The magnetization curve of the spin-½ Heisenberg cross-coupled ladder

Each cell n ∈ ℤ has spins aₙ and bₙ of length ½ (ħ = 1), and

H = H₀ − h Sᶻ_total, with H₀ = Σₙ [aₙ·aₙ₊₁ + bₙ·bₙ₊₁ + aₙ·bₙ + 2 (aₙ·bₙ₊₁ + bₙ·aₙ₊₁)].

Bound M, the ground state's Sᶻ per cell, for h ≥ 0.

Bounds on energies, M and h are rounded outwards (lower ones down, upper ones up). Widths come from the printed bounds.

Let e(h) be the ground-state energy per cell. At h = 4, the translates of

K = 0.5 a₁·a₂ + 0.5 a₂·a₃ + b₁·b₂ + 0.5 a₁·b₁ + 0.5 a₂·b₂ + 2 a₁·b₂ + 0.9 b₁·a₂ + 1.1 b₂·a₃ − 1.9 aᶻ₁ − 1.1 aᶻ₂ − aᶻ₃ − bᶻ₁ − 3 bᶻ₂

add up to H. The lowest sectors of K begin at −2.195 for total Sᶻ = −½ (10 states), −3.077 for ½ (10), −3.074 for 3/2 (5) and −2.25 for 5/2 (1). So e(4) ≥ −3.077.

Below, L ≤ e comes in the same way from clusters of up to eleven spins, with optimized weights. These are separate certificates, which are not printed, and L(4) = −2.873 improves on the bound from K. A matrix-product state with ⟨H₀⟩ ≤ ε and magnetization m (both rounded safely) gives e ≤ U = ε − hm, rounded up. Reversing all spins shows that M ≥ 0 for h > 0. A ground state at h is a trial state at h′, so (h′ − h)M ≤ U(h) − L(h′), and the best h′ on each side gives the last column. A cluster certificate proves M = 1 for h > 6.001.

h | ε | m | U | L | proved M
0 | −1.9365 | 0 | −1.9365 | −2.002 | within ±0.12
0.5 | −1.9306 | 0.0123 | −1.9367 | −2.013 | 0 to 0.17
1 | −1.8764 | 0.0876 | −1.964 | −2.049 | 0 to 0.23
1.5 | −1.7995 | 0.1491 | −2.0231 | −2.105 | 0.01 to 0.29
2 | −1.6891 | 0.2121 | −2.1133 | −2.189 | 0.06 to 0.35
2.5 | −1.5386 | 0.2789 | −2.2358 | −2.311 | 0.13 to 0.42
3 | −1.3401 | 0.351 | −2.3931 | −2.455 | 0.20 to 0.48
3.5 | −1.0835 | 0.4299 | −2.5881 | −2.646 | 0.27 to 0.57
4 | −0.7581 | 0.5165 | −2.8241 | −2.873 | 0.36 to 0.65
4.5 | −0.3594 | 0.6103 | −3.1057 | −3.15 | 0.46 to 0.73
5 | 0.0987 | 0.7067 | −3.4348 | −3.467 | 0.56 to 0.82
5.5 | 0.6227 | 0.8065 | −3.813 | −3.842 | 0.69 to 0.88
6 | 1.75001 | 1 | −4.24999 | −4.25001 | 0.81 to 1
6.5 | 1.75 | 1 | −4.75 | −4.75 | 1

The trial magnetization rises at every step of this grid until it saturates.

At h = 3, the rows 2 and 4 give (−2.189 + 2.3931)/1 ≤ M ≤ (−2.3931 + 2.873)/1. That interval depends on the cluster (a run of sites in the order a₁, b₁, a₂, …) as follows. The row a₁…a₃ beats the −3.077 of K on the same cluster, because K has simple weights in place of the optimal ones.

best of up to three clusters of each length, by the sum of both L | L(2) | L(4) | M(3) | width, as a part of saturation | time
a₁…b₂ | −3.073 | −3.25001 | 0 to 0.86 | 86% | 0.04 s
a₁…a₃ | −2.516 | −3.073 | 0 to 0.68 | 68% | 0.1 s
a₁…b₃ | −2.362 | −3.011 | 0.03 to 0.62 | 59% | 0.1 s
a₁…a₄ | −2.297 | −2.958 | 0.09 to 0.57 | 48% | 0.2 s
a₁…b₄ | −2.25 | −2.932 | 0.14 to 0.54 | 40% | 0.4 s
a₁…a₅ | −2.227 | −2.9 | 0.16 to 0.51 | 35% | 1 s
a₁…b₅ | −2.216 | −2.876 | 0.17 to 0.49 | 32% | 4 s
first table (up to 11 spins) | −2.189 | −2.873 | 0.20 to 0.48 | 28% | 7 s

The rounded table can't prove an exactly flat plateau, but it limits how wide one can be. A state of magnetization M has ⟨H₀⟩ ≥ L + hM for every row of the first table. To be a ground state it must lie at or below every trial energy, which is possible only between the fields listed here for chosen values of M.

M | ⟨H₀⟩ ≥ | lowest h | highest h
0 | −2.002 | 0 | (−1.7995 + 2.002)/0.1491 ≤ 1.36
1/2 | −0.873 | (−0.873 + 1.3401)/(0.5 − 0.351) ≥ 3.13 | (−0.3594 + 0.873)/(0.6103 − 0.5) ≤ 4.66